Bazley's bounds for two electrons on a sphere

Two electrons on the surface of a sphere in ℝ³ have H = −½(∇₁² + ∇₂²) + V, with V = 10/r along the chord r, for unit radius. For a radius of 10 bohr the energy is E/100 hartree. E is the third level of symmetry ³Dᵉ, whose states are functions of r times x₁y₁ − x₂y₂.

Bounds are rounded outwards (lower ones down, upper ones up). Gaps and other percentages come from the printed numbers.

Write the state as f(r) times the free state with orbital momenta 0 and 2. On f, H = 3 + K + V, and means ⟨…⟩ have the weight r³(4 − r²) on [0, 2]. Here Krᵏ = ¼k(k + 6) rᵏ − k(k + 2) rᵏ⁻², so Kr² = −8 + 4r² and Kr⁴ = −24r² + 10r⁴. ⟨Krᵏ⟩ = 0 and ⟨r⟩ = 48/35 give ⟨r²⟩ = 2, ⟨r³⟩ = 64/21, ⟨r⁴⟩ = 24/5, ⟨r⁵⟩ = 256/33, ⟨r⁶⟩ = 64/5, ⟨r⁷⟩ = 3072/143, ⟨r⁸⟩ = 256/7 and ⟨r⁹⟩ = 4096/65.

K has eigenfunctions f₀ = 1, f₁ = 1 − (1/2)r² and f₂ = 1 − (5/4)r² + (5/16)r⁴, at 0, 4 and 10, and ⟨f₁²⟩ = ⟨1 − r² + (1/4)r⁴⟩ = 1 − 2 + 6/5 = 1/5 and ⟨f₂²⟩ = ⟨1 − (5/2)r² + (35/16)r⁴ − (25/32)r⁶ + (25/256)r⁸⟩ = 1 − 5 + 21/2 − 10 + 25/7 = 1/14. If P projects on the first n, Schwarz's inequality gives Bazley's V ≥ P(PV⁻¹P)⁻¹P. K plus this smaller operator is an n × n matrix with all other levels untouched, so its levels are lower bounds. V⁻¹ = r/10 needs
⟨f₀|r|f₀⟩ = ⟨r⟩ = 48/35
⟨f₀|r|f₁⟩ = ⟨r − (1/2)r³⟩ = 48/35 − 32/21 = −16/105
⟨f₁|r|f₁⟩ = ⟨r − r³ + (1/4)r⁵⟩ = 48/35 − 64/21 + 64/33 = 304/1155
⟨f₀|r|f₂⟩ = ⟨r − (5/4)r³ + (5/16)r⁵⟩ = 48/35 − 80/21 + 80/33 = −16/1155
⟨f₁|r|f₂⟩ = ⟨r − (7/4)r³ + (15/16)r⁵ − (5/32)r⁷⟩ = 48/35 − 16/3 + 80/11 − 480/143 = −688/15015
⟨f₂|r|f₂⟩ = ⟨r − (5/2)r³ + (35/16)r⁵ − (25/32)r⁷ + (25/256)r⁹⟩ = 48/35 − 160/21 + 560/33 − 2400/143 + 80/13 = 464/5005.
Normalized, V⁻¹ ≈ [[0.1371, −0.03407, −0.005183], [−0.03407, 0.1316, −0.03834], [−0.005183, −0.03834, 0.1298]], which is inverted before rounding.
For n = 3, inverting and adding K gives [[7.9116, 2.3420, 1.0077], [2.3420, 13.0073, 2.7540], [1.0077, 2.7540, 18.5585]], with third eigenvalue 19.978. Merging all its eigenvalues, 6.998, 12.501 and 19.978, with the untouched 18, 28, … leaves E − 3 ≥ 18.000.

Rayleigh–Ritz in the same functions gives upper bounds. Here are the bounds on E − 3, with gaps relative to V's shift of this level, about 9.66.
n | lower | upper | gap
3 | 18.000 | 22.571 | 47%
4 | 19.643 | 19.692 | 0.51%
8 | 19.6607 | 19.6667 | 0.062%
16 | 19.66442 | 19.66510 | 0.0070%
32 | 19.664922 | 19.665002 | 0.00083%
The last step divides the gap by 0.0070/0.00083 ≈ 8.4 ≈ 2^3.1, and 92% of the rest is the lower bound's, measured from the middle of the final enclosure. Even functions miss the cusp f′(0)/f(0) = 10/3. Inner projections and Rayleigh–Ritz on 8 powers of r, odd ones included (30 ms), give 19.6649952804 ≤ E − 3 ≤ 19.6649952816. Altogether 22.6649952804 ≤ E ≤ 22.6649952816.